Weighted cluster bounds for the Hubbard model on a chain with pentagons and three sites per cell at n = 3/2

Spin-½ electrons move on an infinite one-dimensional lattice with sites A, B and C in each cell. Each cell's bonds, with the far end's cell offset in brackets, are of three types:
  α: A–B
  β: B–C, C–B(1)
  γ: A–A(1)
Coordination numbers are 3 for A and B, and 2 for C.

  H = −Σ_bonds t T_ij + Σ_sites U d_i,

with T_ij = Σ_σ (c†_iσ c_jσ + h.c.), n_i = n_i↑ + n_i↓ and d_i = n_i↑ n_i↓. Here t = 1 and U = 4. There are n = 3/2 electrons per site, or 9/2 per cell, and e is the ground-state energy per site. How well do clusters of 2 to 8 sites, and stars, bound e from below?

Bounds are rounded outwards (lower ones down, upper ones up), and levels are rounded down unless marked “about”. Unless stated otherwise, gaps and percentages come from the printed numbers.

Single bonds. Sharing each site's terms equally among its bonds writes H − μ Σ n_i, with μ = 5.5, as a sum of two-site operators h.
  α, 1 per cell (1 = A, 2 = B): h = −T_12 + (4/3)(d_1 + d_2) − (11/6)(n_1 + n_2). With N = 0 to 4 electrons the lowest levels are 0, −17/6, −3 − (2/3)√10 ≥ −5.1082, −31/6 and −14/3.
  β, 2 per cell (1 = B, 2 = C): h = −T_12 + (4/3) d_1 + 2 d_2 − (11/6) n_1 − 2.75 n_2. The levels are 0, −55/24 − (1/24)√697 ≥ −3.3917, −5.9518, −125/24 − 0.125√65 ≥ −6.2162 and −35/6.
  γ, 1 per cell (1 = A, 2 = A): the same h as α.
A cell has ⟨Σ n_i⟩ = 4.5, so e ≥ [−5.1667 + 2 × (−6.2162) − 5.1667 + 5.5 × 4.5]/3 = 0.6614.

Stars. Give each site its own terms, with μ = 4.5, and half of each of its bonds. Its neighbours then enter through a single orbital 2, with hopping ½√(Σt²).
  A: Σt² = 3 × 1², so h = −√0.75 T_12 + 4 d_1 − 4.5 n_1, with lowest levels 0, −2.25 − 0.25√93 ≥ −4.6610, −6.1042, −4.75 − 0.25√13 ≥ −5.6514 and −5 for N = 0 to 4.
  B: Σt² = 3 × 1², so h = −√0.75 T_12 + 4 d_1 − 4.5 n_1, with lowest levels 0, −2.25 − 0.25√93 ≥ −4.6610, −6.1042, −4.75 − 0.25√13 ≥ −5.6514 and −5 for N = 0 to 4.
  C: Σt² = 2 × 1², so h = −√0.5 T_12 + 4 d_1 − 4.5 n_1, with lowest levels 0, −2.25 − 0.25√89 ≥ −4.6085, −5.8490, −5.5 and −5 for N = 0 to 4.
So e ≥ [−6.1042 − 6.1042 − 5.8490 + 4.5 × 4.5]/3 ≥ 0.7308.

Upper bounds come from trial states. Uncorrelated sites, filled at random so as to minimize just the on-site terms, have energy 2. A Hartree–Fock state in a quadrupled cell (local spins up to 0.22, hardly any net spin, densities that differ by up to 0.09 on equivalent sites) gives e ≤ 1.1905. Matrix-product states of bond dimension 16, 40 and 100 give e ≤ 1.1352, 1.1227 and 1.1188. A gap is the distance from a lower bound to 1.1188, relative to the energy 2 − 1.1188 = 0.8812 gained over the uncorrelated sites.

Anderson's clusters. Averaging a ground state over the lattice's symmetries keeps its energy and gives equivalent terms equal means. So if a cluster operator h has the same total coefficient, for each type of term, as one cell of H − μ Σ n_i, then 3e − 4.5μ = ⟨h⟩, which is at least the lowest level λ of h over all sectors of particle number and Sᶻ. Each bound has its own best μ, and a cluster's means refer to a mixture of the lowest states of h with the right density. Several clusters (I, II, …) may share h, and then their λ add. In equal sharing, each of them counts once for every symmetric copy that it has per cell. The table gives the lower bound on e when each total is shared equally, and when the shares are optimized. Sites are named by position, so B1 is site B of cell 1.
row | sites | shape | bonds | largest sector | equal weights | optimized | gap | seconds
(a) | A0 B0 C0; A0 B0 A1 | path; path | 1α 1β; 1α 1γ | 9 | 0.6616 | 0.7885 | 37% | <0.1
(b) | A0 B0 C0 A1 | path | 1α 1β 1γ | 36 | 0.7772 | 0.8011 | 36% | <0.1
(c) | A0 B0 C0 A1 B1 | 5-ring | 2α 2β 1γ | 100 | 0.9924 | 0.9924 | 14% | <0.1
(d) | A0 C0 A1 B1 C1 | tree | 1α 2β 1γ | 100 | 0.8891 | 0.9005 | 25% | 0.1
(e) | A0 B0 C0 A1 B1 C1 | 5-ring, one dangling site | 2α 3β 1γ | 400 | 0.9577 | 1.0003 | 13% | 0.3
(f) | A0 C0 A1 B1 C1 A2 | tree | 1α 2β 2γ | 400 | 0.9081 | 0.9521 | 19% | 0.2
(g) | C0 A1 B1 C1 A2 B2 C2 | 5-ring, two dangling sites | 2α 4β 1γ | 1225 | 0.9698 | 1.0075 | 13% | 0.6
(h) | A0 B0 C0 A1 B1 C1 A2 B2 | two 5-rings | 3α 4β 2γ | 4900 | 1.0069 | 1.0394 | 9.0% | 7
With equal weights (e), (f) and (g) each lose to some smaller cluster. Optimized, (g) with 7 sites beats every equal-weight row.

Number the sites as listed, from 1. Row (a) has bonds α 12, β 23 in I and α 12, γ 13 in II. Its optimized weights, at μ = 5.79, round to
  h on I = −0.69 T_12 − 2 T_23 + 1.08 d_1 + 3.42 d_2 + 4 d_3 − 1.38 n_1 − 5.01 n_2 − 5.79 n_3.
  h on II = −0.31 T_12 − T_13 + 1.87 d_1 + 1.05 d_3 + 0.58 d_2 − 2.67 n_1 − 1.74 n_3 − 0.78 n_2.
With 0, 1, 2, … electrons the lowest levels are about 0.00, −7.47, −13.46, −15.21, −16.467, −16.466, −15.86 on I; 0.00, −3.33, −5.90, −6.73, −7.223, −7.224, −6.88 on II. The proved minima give e ≥ [−16.4667 − 7.2239 + 5.79 × 4.5]/3 ≥ 0.7881. A separate certificate, not shown, has less rounded coefficients, and its own minima over all particle numbers give 0.7885.

Row (d) has bonds α 34, β 24 45, γ 13. Its optimized weights, at μ = 4.88, round to
  h = −T_34 − 2(T_24 + T_45)/2 − T_13 + 1.05 d_1 + 2.95 d_3 + 4 d_4 + 4(d_2 + d_5)/2 − 1.34 n_1 − 3.54 n_3 − 4.88 n_4 − 4.88(n_2 + n_5)/2.
The levels are about 0.00, −5.92, −10.53, −13.56, −15.91, −17.99, −19.01, −19.259, −19.257, −18.49, −17.28. The proved minimum gives e ≥ [−19.2593 + 4.88 × 4.5]/3 ≥ 0.9002. A separate certificate with less rounded coefficients gives 0.9005.

Row (e) has bonds α 12 45, β 23 35 56, γ 14. Its optimized weights, at μ = 5.24, round to
  h = −0.52 T_12 − 0.48 T_45 − 0.88 T_23 − 0.93 T_35 − 0.19 T_56 − T_14 + 1.97 d_1 + 2.03 d_4 + 1.38 d_2 + 2.62 d_5 + 3.75 d_3 + 0.25 d_6 − 2.6 n_1 − 2.64 n_4 − 1.98 n_2 − 3.26 n_5 − 4.89 n_3 − 0.35 n_6.
The levels are about 0.00, −5.52, −9.77, −13.22, −16.09, −18.35, −19.85, −20.26, −20.564, −20.580, −20.548, −20.03, −19.44. The proved minimum gives e ≥ [−20.5796 + 5.24 × 4.5]/3 ≥ 1.0001. A separate certificate with less rounded coefficients gives 1.0003.

Row (g) has bonds α 23 56, β 13 34 46 67, γ 25. In its certificate, at μ = 5.29, h is the sum over rows of the coefficient times the average of the operators.
operators | equal share | mean at equal shares (uncertified) | optimized coefficient, rounded
T_ij on β bonds, total −2:
  T_13, T_67 | 1/2 | 0.76 | −0.32
  T_34, T_46 | 1/2 | 0.70 | −1.68
d_i on C, total 4:
  d_1, d_7 | 2/3 | 0.71 | 0.68
  d_4 | 1/3 | 0.54 | 3.32
n_i on C, total −5.29:
  n_1, n_7 | 2/3 | 1.70 | −0.88
  n_4 | 1/3 | 1.52 | −4.41
The terms that leave no choice add −(T_23 + T_56)/2 − T_25 + 4(d_2 + d_5)/2 + 4(d_3 + d_6)/2 − 5.29(n_2 + n_5)/2 − 5.29(n_3 + n_6)/2.
The levels are about 0.00, −5.05, −9.16, −12.50, −15.33, −17.79, −19.33, −19.84, −20.29, −20.61, −20.782, −20.782, −20.751, −20.31, −19.74. The proved minimum gives e ≥ [−20.7825 + 5.29 × 4.5]/3 = 1.0075. Equal weights let ⟨n_1⟩ exceed ⟨n_4⟩ by 0.18, and the optimum brings both to about 1.58.

Reweighting (g) gains 0.0377, or 25% of its gap at equal weights. By the unrounded bounds of separate runs, reweighting only n_i gives 14% of that gain, only d_i gives 13% and only T_ij gives 2%. Reweighting all but n_i gives 67%, all but d_i gives 81% and all but T_ij gives 14%.

The gap 0.1113 of (g) splits among the terms of H by the difference of their uncertified means:
term | coefficient per site | mean in the bound | in the best trial state | part of the gap
T_ij on α bonds | −1/3 | 0.666 | 0.699 | −0.011
T_ij on β bonds | −2/3 | 0.766 | 0.744 | 0.015
T_ij on γ bonds | −1/3 | 1.029 | 0.719 | 0.103
d_i on A | 4/3 | 0.461 | 0.505 | 0.059
d_i on B | 4/3 | 0.509 | 0.476 | −0.044
d_i on C | 4/3 | 0.593 | 0.585 | −0.011

Result: 1.0394 ≤ e ≤ 1.1188, a gap of 9.0%. The lower bound comes from row (h), by a separate certificate that is not shown. The best mean-field energy found, 1.1905, is too high by 0.0717 to 0.1511.